Building a superpotential for an algebraic well, one function at a time

In the continuum in three dimensions, H = −∇² + V(r) (ħ = 1, mass ½), with V(r) = −20/(1 + r²)^(3/2). Bound the lowest level E with ℓ = 0 and with ℓ = 1 by factorizing H. Errors are relative to the binding energy.

Bounds are rounded outwards (lower ones down, upper ones up). Errors come from the printed numbers, unless stated otherwise; those marked "under" are worst cases, rounded up.

For ℓ = 0 and any φ(r), let A = d/dr − 1/r + φ. On reduced radial functions H = A†A + L, where L = V + φ′ + 2φ/r − φ², so E ≥ inf L (Barta), as A†A ≥ 0. If the solution of Au = 0 has a finite norm and energy, it gives the upper bound ⟨L⟩. Maximizing inf L is a convex problem. Of 27 candidate terms, each step adds the one that does best and can be rounded and proved in interval arithmetic, with near ties going to the shorter formula. A few of the others, picked by rank, are compared with it, using unrounded and uncertified optima. The tables give each step's bounds, L at a few radii, and the time to round and prove the lower bound. Errors are measured from the middle of the node count's interval.

1. Alone, r/(1 + r²) leaves an error of 8.6%. Using r e^(−0.5r) instead would make it about the same, and using r/√(0.25 + r²) instead would make it 1.3 times as large. With φ = 4.4r/(1 + r²), L = 13.2/(1 + r²) − 20/(1 + r²)^(3/2) − 28.16r²/(1 + r²)² ≥ −8.4, tightest at r ≈ 0.63. Here u = r (1 + r²)^(−2.2).
2. Adding r/√(1 + r²) removes 98% of the error. That gain would be 99.8% as large with r/(4 + r²), under 1% with 1/√r and under 1% with a constant. With φ = 1.35r/(1 + r²) + 2.75r/√(1 + r²), L = 8.25/√(1 + r²) + 4.05/(1 + r²) − 7.5625r²/(1 + r²) − 20/(1 + r²)^(3/2) − 10.175r²/(1 + r²)^(3/2) − 4.5225r²/(1 + r²)² ≥ −7.75, tightest at r ≈ 0.58. Here u = r (1 + r²)^(−0.675) exp(−2.75√(1 + r²)).
3. Adding r/√(4 + r²) removes 98% of the error. That gain would be 84% as large with r/(4 + r²), under 1% with 1/√r and under 1% with a constant. With φ = r/(1 + r²) + 3.399r/√(1 + r²) − 0.6205r/√(4 + r²), φ′ = −(1 + r)(r − 1)/(1 + r²)² + 3.399/(1 + r²)^(3/2) − 2.482/(4 + r²)^(3/2) and L ≥ −7.73513, tightest at r ≈ 0.43 and 1.0.
4. Adding r e^(−4r²) removes 87% of the error. That gain would be 66% as large with r/√(0.25 + r²). With φ = 1.075r/(1 + r²) + 3.2563r/√(1 + r²) − 0.47809r/√(4 + r²) − 0.00373r e^(−4r²), φ′ = −1.075(1 + r)(r − 1)/(1 + r²)² + 3.2563/(1 + r²)^(3/2) − 1.91236/(4 + r²)^(3/2) + 0.00373(8r² − 1)e^(−4r²) and L ≥ −7.734811, tightest at r ≈ 0.39 and 0.93.

A validated node count gives −7.73476339 < E < −7.73476338.
step | lower | error | upper | error | L(0.1) | L(0.35) | L(0.62) | L(0.99) | L(2) | time
1 | −8.4 | 8.6% | −7.55 | 2.4% | −6.91 | −7.80 | −8.39 | −7.55 | −3.65 | 10 ms
2 | −7.75 | 0.20% | −7.734748 | 0.00020% | −7.704 | −7.735 | −7.749 | −7.723 | −7.703 | 40 ms
3 | −7.73513 | 0.0047% | −7.73476323 | 2.0×10⁻⁶% | −7.73395 | −7.73503 | −7.73490 | −7.73507 | −7.7215 | 80 ms
4 | −7.734811 | 0.00062% | −7.734763380 | under 2×10⁻⁷% | −7.734497 | −7.734803 | −7.734762 | −7.734807 | −7.73345 | 0.2 s

Refitting without one term multiplies the final unrounded error by 98 (r/(1 + r²)), 570 (r/√(1 + r²)), 85 (r/√(4 + r²)) and 7.6 (r e^(−4r²)). At step 4 the dual optimum (uncertified), the lowest-energy distribution that these terms can't rule out, puts probabilities 0.517, 0.475 and 0.008 at r ≈ 0.403, 0.922 and 8.95. Its ⟨r⟩ ≈ 0.718 and ⟨V⟩ ≈ −12.0 compare with the true 0.667 and −12.0.

For ℓ = 1, L = V + φ′ + 4φ/r − φ².

1. Alone, r e^(−0.5r) leaves an error of 48%. Using r/√(0.04 + r²) instead would make it about the same, and using a constant instead would make it about the same. With φ = 3.54r e^(−0.5r), L = 17.7e^(−0.5r) − 1.77r e^(−0.5r) − 20/(1 + r²)^(3/2) − 12.5316r²e^(−r) ≥ −3.66, tightest at r ≈ 0.27 and 2.5.
2. Adding r e^(−0.04r²) removes 88% of the error. That gain would be 98% as large with r e^(−2r). With φ = 5.3r e^(−0.5r) − 1.14r e^(−0.04r²), L = −5.7e^(−0.04r²) + 0.0912r²e^(−0.04r²) + 26.5e^(−0.5r) − 2.65r e^(−0.5r) − 1.2996r²e^(−0.08r²) + 12.084r²e^(−0.02r(25 + 2r)) − 20/(1 + r²)^(3/2) − 28.09r²e^(−r) ≥ −2.61, tightest at r ≈ 1.5.
3. Adding r e^(−0.25r²) removes 55% of the error. That gain would be 67% as large with r/√(0.25 + r²). With φ = 7r e^(−0.5r) − 1.2r e^(−0.04r²) − 1.21r e^(−0.25r²), φ′ = (7 − 3.5r)e^(−0.5r) + (0.096r² − 1.2)e^(−0.04r²) + 0.605(r² − 2)e^(−0.25r²) and L ≥ −2.532, tightest at r ≈ 0.76 and 1.8.

A validated node count gives −2.4683 < E < −2.4682.
step | lower | error | upper | error | L(0.3) | L(0.69) | L(1.1) | L(1.6) | L(3) | time
1 | −3.66 | 48% | u ∉ L² | – | −3.63 | −2.47 | −2.05 | −2.77 | −3.48 | 20 ms
2 | −2.61 | 5.7% | u ∉ L² | – | −2.18 | −2.53 | −2.51 | −2.59 | −1.25 | 40 ms
3 | −2.532 | 2.6% | u ∉ L² | – | −1.382 | −2.518 | −2.497 | −2.527 | −2.022 | 60 ms

At step 3 the dual optimum (uncertified), the lowest-energy distribution that these terms can't rule out, puts probabilities 0.56 and 0.44 at r ≈ 0.752 and 1.68. Its ⟨r⟩ ≈ 1.16 and ⟨V⟩ ≈ −6.90 compare with the true 1.16 and −6.83.